Casimir bounds for a Heisenberg magnet on a graph of twelve sites and twelve bonds

Site i has spin sᵢ and spin vector Sᵢ (ħ = 1). Enclose the lowest eigenvalue E₀ of
  (a) H = −S₁·S₂ − S₂·S₃ + 3S₃·S₄ + 3S₄·S₅ + 3S₄·S₆ + 3S₅·S₇ + 3S₆·S₈ + 3S₇·S₉ + 3S₇·S₁₀ + 3S₈·S₉ − S₁₀·S₁₁ − S₁₁·S₁₂, with all spins 1
  (b) H = 5S₁·S₂ + 5S₂·S₃ + 5S₃·S₄ + 4S₄·S₅ + 5S₄·S₆ + 4S₅·S₇ + 5S₆·S₈ + 5S₇·S₉ + 5S₇·S₁₀ + 5S₈·S₉ + 5S₁₀·S₁₁ + 5S₁₁·S₁₂, with spin 1/2 on sites 1, 2, 3, 4, 7, 8, 10, 11 and 12; 3/2 on sites 5, 6 and 9
  (c) H = 2S₁·S₂ + S₂·S₃ + 2S₃·S₄ + 2S₄·S₅ + S₄·S₆ + 2S₅·S₇ + S₆·S₈ + S₇·S₉ + 2S₇·S₁₀ + S₈·S₉ + S₁₀·S₁₁ + 2S₁₁·S₁₂, with all spins 1/2

Bounds are rounded outwards (lower ones down, upper ones up). Percentages come from the rounded numbers as printed.

(a) Giving each term its own lowest eigenvalue, E₀ ≥ −52. Larger blocks can do better, and the addition of angular momenta solves some of them.

If the spins of two groups of sites add up to p ≥ q, the scalar product of their spin vectors is at least −q(p + 1). Allowing stars (a site with some of its neighbours), write H as the sum of the left sides in
  −S₁·S₂ ≥ −1
  −S₂·S₃ ≥ −1
  −S₁₀·S₁₁ ≥ −1
  −S₁₁·S₁₂ ≥ −1
  3S₄·(S₃ + S₅ + S₆) ≥ −3·1·4 = −12
  3S₇·(S₅ + S₉ + S₁₀) ≥ −12
  3S₈·(S₆ + S₉) ≥ −3·1·3 = −9
So E₀ ≥ −37.

For an upper bound, take the state with
  S₄ + S₈ (spin 2) and S₆ coupled to spin 1 up, with scalar product −3 and ⟨S₄ᶻ⟩ = ⟨S₈ᶻ⟩ = 3/4, ⟨S₆ᶻ⟩ = −1/2
  S₇ and S₅ + S₉ + S₁₀ (spin 3) coupled to spin 2 down, with scalar product −4 and ⟨S₅ᶻ⟩ = ⟨S₉ᶻ⟩ = ⟨S₁₀ᶻ⟩ = −8/9, ⟨S₇ᶻ⟩ = 2/3
  S₁ᶻ = S₁₁ᶻ = S₁₂ᶻ = S₂ᶻ = S₃ᶻ = −1
In a group of sites at its largest spin p, Sᵢ acts as sᵢ/p times the group's spin, and an inner bond gives sᵢsⱼ. The moments follow from a rule: if spins p and q are coupled to total spin S with Sᶻ = S, the first has the mean z component [S(S+1) + p(p+1) − q(q+1)]/(2S + 2). A bond between separate factors of the state gives ⟨Sᵢᶻ⟩⟨Sⱼᶻ⟩. This gives ⟨H⟩ = −(−1)·(−1) − (−1)·(−1) + 3·(−1)·(3/4) + 3·(3/4)·(−8/9) + 3·(−3/2) + 3·(−4/3) + 3·(−3/2) + 3·(−4/3) + 3·(−4/3) + 3·(3/4)·(−8/9) − (−8/9)·(−1) − 1 = −1121/36 ≤ −31.1388.

Hence −37 ≤ E₀ ≤ −31.1388, a gap of 19% of the trial energy's depth below the spectrum's mean (at 0).

(b) Term by term, E₀ ≥ −115/2.

Allowing stars, write H as the sum of the left sides in
  5S₂·(S₁ + S₃) ≥ −5·(1/2)·2 = −5
  S₄·(S₃ + S₆) ≥ −(1/2)·3 = −3/2
  4S₄·(S₃ + S₅ + S₆) ≥ −4·(1/2)·(9/2) = −9
  S₇·(S₉ + S₁₀) ≥ −3/2
  4S₇·(S₅ + S₉ + S₁₀) ≥ −9
  5S₈·(S₆ + S₉) ≥ −5·(1/2)·4 = −10
  5S₁₁·(S₁₀ + S₁₂) ≥ −5
The shared terms add up: 1 + 4 = 5 for S₃·S₄, S₄·S₆, S₇·S₉, S₇·S₁₀. So E₀ ≥ −41.

For an upper bound, take the state with
  S₁ + S₃ (spin 1) and S₂ coupled to spin 1/2 up, with scalar product −1 and ⟨S₁ᶻ⟩ = ⟨S₃ᶻ⟩ = 1/3, ⟨S₂ᶻ⟩ = −1/6
  S₁₀ + S₁₂ (spin 1) and S₁₁ coupled to spin 1/2 up, with scalar product −1 and ⟨S₁₀ᶻ⟩ = ⟨S₁₂ᶻ⟩ = 1/3, ⟨S₁₁ᶻ⟩ = −1/6
  S₅ + S₆ + S₉ (spin 9/2) and S₄ + S₇ + S₈ (spin 3/2) coupled to spin 3 up, with scalar product −33/4 and ⟨S₄ᶻ⟩ = ⟨S₇ᶻ⟩ = ⟨S₈ᶻ⟩ = −3/8, ⟨S₅ᶻ⟩ = ⟨S₆ᶻ⟩ = ⟨S₉ᶻ⟩ = 11/8
This gives ⟨H⟩ = 5·(−1/2) + 5·(−1/2) + 5·(1/3)·(−3/8) + 4·(−11/12) + 5·(−11/12) + 4·(−11/12) + 5·(−11/12) + 5·(−11/12) + 5·(−3/8)·(1/3) + 5·(−11/12) + 5·(−1/2) + 5·(−1/2) = −443/12 ≤ −36.9166.

Hence −41 ≤ E₀ ≤ −36.9166, a gap of 11% of the trial energy's depth below the spectrum's mean (at 0). Numerically (uncertified) E₀ ≈ −39.6542, so the upper bound has 67% of the slack.

(c) Term by term, E₀ ≥ −27/2.

Allowing stars, write H as the sum of the left sides in
  S₁·S₂ ≥ −(1/2)·(3/2) = −3/4
  S₁₁·S₁₂ ≥ −3/4
  S₂·(S₁ + S₃) ≥ −(1/2)·2 = −1
  S₄·(S₃ + S₅) ≥ −1
  S₄·(S₃ + S₅ + S₆) ≥ −(1/2)·(5/2) = −5/4
  S₇·(S₅ + S₁₀) ≥ −1
  S₇·(S₅ + S₉ + S₁₀) ≥ −5/4
  S₈·(S₆ + S₉) ≥ −1
  S₁₁·(S₁₀ + S₁₂) ≥ −1
Here 1 + 1 = 2 for S₁·S₂, S₁₁·S₁₂, S₃·S₄, S₄·S₅, S₅·S₇, S₇·S₁₀. So E₀ ≥ −9.

For an upper bound, take the state with
  S₃ + S₅ (spin 1) and S₄ coupled to spin 1/2 up, with scalar product −1 and ⟨S₃ᶻ⟩ = ⟨S₅ᶻ⟩ = 1/3, ⟨S₄ᶻ⟩ = −1/6
  S₆ + S₉ (spin 1) and S₈ coupled to spin 1/2 up, with scalar product −1 and ⟨S₆ᶻ⟩ = ⟨S₉ᶻ⟩ = 1/3, ⟨S₈ᶻ⟩ = −1/6
  the singlets S₁·S₂ = S₁₁·S₁₂ = S₇·S₁₀ = −3/4
This gives ⟨H⟩ = 2·(−3/4) + 2·(−1/2) + 2·(−1/2) + (−1/6)·(1/3) − 1/2 + 2·(−3/4) − 1/2 + 2·(−3/4) = −68/9 ≤ −7.5555.

Hence −9 ≤ E₀ ≤ −7.5555, a gap of 19% of the trial energy's depth below the spectrum's mean (at 0). Numerically E₀ ≈ −8.2638, so the lower bound has 51% of the slack.